Slowest relaxation of a stirred mixture of 3 species

N particles react by
2A ⇌ A + B, k = 1 forward, 1 back
2A ⇌ B + C, k = 1 forward, 2 back
A + B ⇌ 2B, k = 1 forward, 1 back
2B ⇌ B + C, k = 1 forward, 2 back
B + C ⇌ 2C, k = 1 forward, 2 back
at rates k·nn′/N, or k·n(n − 1)/N for like reactants. Bound the master equation's least nonzero decay rate Δ, over all compositions, as N → ∞.

All bounds are rounded outwards (lower ones down, upper ones up). The percentage width comes from the printed bounds.

Write dp/dt = −Hp/N. Detailed balance holds at A:B:C = 2:2:1, so H is similar to a sum of positive terms hᵢⱼ, one for each pair of particles. Two particles: H = [[4,−1,0,−2,0], [−2,2,−2,0,0], [0,−1,4,−2,0], [−2,0,−2,5,−4], [0,0,0,−1,4]] on AA,AB,BB,BC,CC; and H = 0 on any other pair. So a pair term has norm at most 8.202.

Upper bounds. The fractions obey a′ = −3a² + b² + 4bc, b′ = 2a² − 2b² − bc + 2c², c′ = a² + b² − 3bc − 2c². Near an equilibrium, linear observables are eigenfunctions up to an error of order 1/√N, so each nonzero eigenvalue x of the linearized dynamics is at least Δ. Its matrix is minus the Jacobian. For example, by composition A:B:C,
2:2:1 has [[12,−8,−8], [−8,9,−2], [−4,−1,10]]/5, x(5x − 11)(x − 4) = 0, so Δ ≤ 11/5.

Lower bounds. H² sums products of pair terms that coincide (≥ 0), share one particle (T) or are disjoint (R ≥ 0). If T + tR ≥ κH for n particles and some fixed t, averaging over the n-subsets of N particles gives T + tR(n − 3)/(N − 3) ≥ κH(N − 2)/(n − 2). For large N the left side is at most H², so Δ ≥ κ/(n − 2). For n = 3, κ is the least generalized eigenvalue away from the zero mode. On the class of connected states on which H acts:
AAA,AAB,AAC,ABB,ABC,ACC,BBB,BBC,BCC,CCC: H = [[12,−2,0,0,−2,0,0,0,0,0], [−6,8,0,−4,0,0,0,−4,0,0], [0,0,4,0,−1,0,0,0,−4,0], [0,−4,0,8,−2,0,−6,0,0,0], [−6,0,−2,−2,7,−4,0,−2,0,0], [0,0,0,0,−1,4,0,0,0,0], [0,0,0,−2,0,0,12,−4,0,0], [0,−2,0,0,−1,0,−6,14,−8,0], [0,0,−2,0,0,0,0,−4,14,−12], [0,0,0,0,0,0,0,0,−2,12]], T = [[102,−28,4,6,−20,0,0,12,0,0], [−84,62,0,−40,16,0,30,−52,24,0], [6,0,4,2,−5,4,0,12,−36,24], [18,−40,4,58,−12,0,−84,28,0,0], [−60,16,−10,−12,28,−8,24,−30,8,0], [0,0,2,0,−2,0,0,2,0,0], [0,10,0,−28,8,0,114,−68,24,0], [18,−26,12,14,−15,4,−102,166,−152,72], [0,6,−18,0,2,0,18,−76,166,−204], [0,0,2,0,0,0,0,6,−34,108]], κ = −1.497
That proves nothing.

Lower bounds on Δ as n grows. Knabe's version uses only the n-particle gap ε and the pair term's norm, and the other columns are κ/(n − 2):
n | largest matrix | gap ε of H ≥ | Knabe (ε − 8.202)/(n − 2) | t = 0 | t = 1 | t = 100 | seconds
3 | 10 | 2.943 | none | fails (≈ −1.5) | fails (≈ −1.5) | fails (≈ −1.5) | 0.01
4 | 15 | 5.404 | none | fails (≈ −0.18) | 0.949 | 1.92 | 0.02
5 | 21 | 7.69 | none | 0.917 | 1.38 | 2.180 | 0.02
7 | 36 | 12.16 | 0.7916 | 1.28 | 1.71 | 2.1910 | 0.03
10 | 66 | 18.8 | 1.32 | 1.53 | 1.89 | 2.1949 | 0.04
15 | 136 | 29.83 | 1.66 | 1.71 | 2.01 | 2.1971 | 0.09
25 | 351 | 51.84 | 1.89 | 1.87 | 2.09 | 2.1984 | 0.6

So 2.1984 ≤ Δ ≤ 11/5, a width of 0.073% of the upper bound. A worst state (uncertified) at n = 25, t = 100 has mean composition 38:40:22%, against 40:40:20% for the best equilibrium above.